Bounds on ground-state correlations in the attractive Hubbard model on the kagome lattice at n = 1

Spin-½ electrons move on an infinite two-dimensional lattice with sites A, B and C in each cell. Each cell's bonds, with the far end's cell offset in brackets, are A–B, A–C, B–C, B–A(1,0), C–A(0,1), B–C(1,−1). Each site has four bonds.

  H = −Σ_bonds t T_ij + Σ_sites U d_i,

with T_ij = Σ_σ (c†_iσ c_jσ + h.c.), n_i = n_i↑ + n_i↓ and d_i = n_i↑ n_i↓. Here t = 1 and U = −4. There is n = 1 electron per site, and e is the ground-state energy per site. What can be proved about ⟨d(A00)⟩ and ⟨S(A00)·S(B00)⟩, with S_i the spin at i, and about other local means, in any ground state averaged over the translations and point symmetries of H? Sites are named by position, so B10 is site B of cell (1,0).

Bounds and proved ranges are rounded outwards (lower ends down, upper ends up), and a tiny safety margin can shift even round values. Percentages and ratios come from the printed numbers.

Averaging also over spin rotations changes none of the means bounded here. The state's expectation values (moments) have the given density, and obey four more kinds of constraint. Minimizing and maximizing a mean over all symmetric moments that do so is a semidefinite program, whose dual certifies the range.

Positivity: ⟨O†O⟩ ≥ 0 for every O on one bond, and for all linear combinations of the following. Operators are taken from windows: those of radius 0 to 2, counted in bonds, around the sites A00 B00 hold 2, 7 and 17 sites. The largest supplies c_i; b_i. That of radius 1 supplies S_i; {n_i, n_i²}; c_i c_i; c†_i c_j; c_i c_j; ñ_i c_j; S_i c_j; c†_i c_j c_j; S_i S_j. Here a pair i, j is a bond; ñ_i = n_i − 1; b_iσ = (2n_i,−σ − 1)c_iσ. Adjoints and all spin components are included. Positivity is also imposed for all O on the sites A00 B00 C00, A01 B01 C10 and A00 B00 A10. These involve 741 moments and give e ≥ −3.025.

Energy: a ground state lies below every trial state. Uncorrelated sites, filled at random so as to minimize just the on-site terms, have energy −2. A BCS state (on-site pair amplitudes up to 0.32) gives e ≤ −2.845. Separate strips holding 8/9 of the bonds, in matrix-product states of bond dimension 120, give e ≤ −2.835. So the moments' energy is held below −2.845.

Stationarity: ⟨[H, O]⟩ = 0 for every number-conserving O. A search among O of low degree gave 19 independent equations with no new moments, raising the bound to −3.023. An example follows. We write P_ij = c†_i↑ c†_i↓ c_j↓ c_j↑ + h.c., X_ij = Σ_σ (c†_iσ c_jσ + h.c.) n_i,−σ, Y_ij = Σ_σ (c†_iσ c_jσ + h.c.)(n_i,−σ − n_j,−σ)², S_ij = ½ c†_i σ c_j + h.c. (σ being the Pauli matrices) and R_kij = c†_k↑ c†_k↓ (c_i↓ c_j↑ + c_j↓ c_i↑) + h.c.
O = Σ_σ n_i,−σ c†_iσ c_jσ − h.c., with i = B01, j = A01, gives after merging equivalent terms
  4⟨d(A01)⟩ − ⟨n(A01) n(B01)⟩ + 4⟨S(A01)·S(B01)⟩ + 2⟨P(A01,B01)⟩ + ⟨X(A01,B01)⟩ − 2⟨Y(A01,B01)⟩ + ⟨X(A01,A11)⟩ + ⟨X(C00,B01)⟩ − 0.5⟨n(A01) T(B01,C01)⟩ + 2⟨S(A01)·S(B01,C01)⟩ + ⟨R(A01,B01,C01)⟩ − 0.5⟨n(B01) T(A01,A11)⟩ + 2⟨S(B01)·S(A01,A11)⟩ + ⟨R(B01,A01,A11)⟩ − 0.5⟨n(B01) T(A01,C10)⟩ + 2⟨S(B01)·S(A01,C10)⟩ + ⟨R(B01,A01,C10)⟩ = 0.
Without stationarity, the moments found at the lowest and highest ⟨d(A00)⟩ make it −1.02 and 1.22.

Stability: the state is a ground state of H − μN for some chemical potential μ, so ⟨O†[H − μN, O]⟩ ≥ 0. This is imposed for linear combinations of one-site operators from the window of radius 1. Since μ is unknown, they have to conserve N. For Hermitian O it is the sum rule ⟨[O, [H, O]]⟩ ≥ 0:
  O = d(A00) gives 4⟨X(A00,B00)⟩ ≥ 0;
  O = n(A00) gives 4⟨T(A00,B00)⟩ ≥ 0.

The table has the proved ranges as constraints are added, and then as some are weakened again.
constraints | ⟨d(A00)⟩ | ⟨S(A00)·S(B00)⟩ | seconds
single bonds and energy | 0.060 to 0.495 | −0.660 to 0.031 | <0.1
positivity and energy | 0.265 to 0.446 | −0.096 to −0.005 | 3
+ stationarity | 0.285 to 0.408 | −0.085 to −0.013 | 3
+ stability | 0.285 to 0.408 | −0.085 to −0.013 | 3
no energy ceiling | 0.000 to 0.501 | −0.225 to 0.250 | 2
no energy ceiling and no stability | 0.000 to 0.501 | −0.241 to 0.250 | 2
For ⟨d(A00)⟩, stationarity narrows the range by 32%. With no ceiling it is 4.1 times as wide. For ⟨S(A00)·S(B00)⟩, stationarity narrows the range by 21%. With no ceiling it is 6.6 times as wide.

With all constraints, the proved ranges are these, beside uncertified values.
mean | bonds apart | proved range | best trial state
⟨d(A00)⟩ | 0 | 0.285 to 0.408 | 0.352
⟨T(A00,B00)⟩ | 1 | 0.608 to 0.855 | 0.720
⟨T(A00,A10)⟩ | 2 | −0.495 to 0.245 | −0.127
⟨T(C00,A10)⟩ | 2 | −0.380 to 0.259 | −0.098
⟨S(A00)·S(B00)⟩ | 1 | −0.085 to −0.013 | −0.050
⟨S(C00)·S(A10)⟩ | 2 | −0.135 to 0.072 | −0.002
⟨S(A00)·S(A10)⟩ | 2 | −0.134 to 0.068 | −0.003
⟨n(A00) n(B00)⟩ | 1 | 0.701 to 1.231 | 0.937
⟨n(A00) n(A10)⟩ | 2 | 0.417 to 1.601 | 0.999
⟨P(A00,B00)⟩ | 1 | −0.083 to 0.451 | 0.268

The sign of the spin correlation is antiferromagnetic for ⟨S(A00)·S(B00)⟩, and left open for ⟨S(C00)·S(A10)⟩ and ⟨S(A00)·S(A10)⟩. The energy itself is known to 21% of the 0.845 gained over the uncorrelated sites: −3.023 ≤ e ≤ −2.845.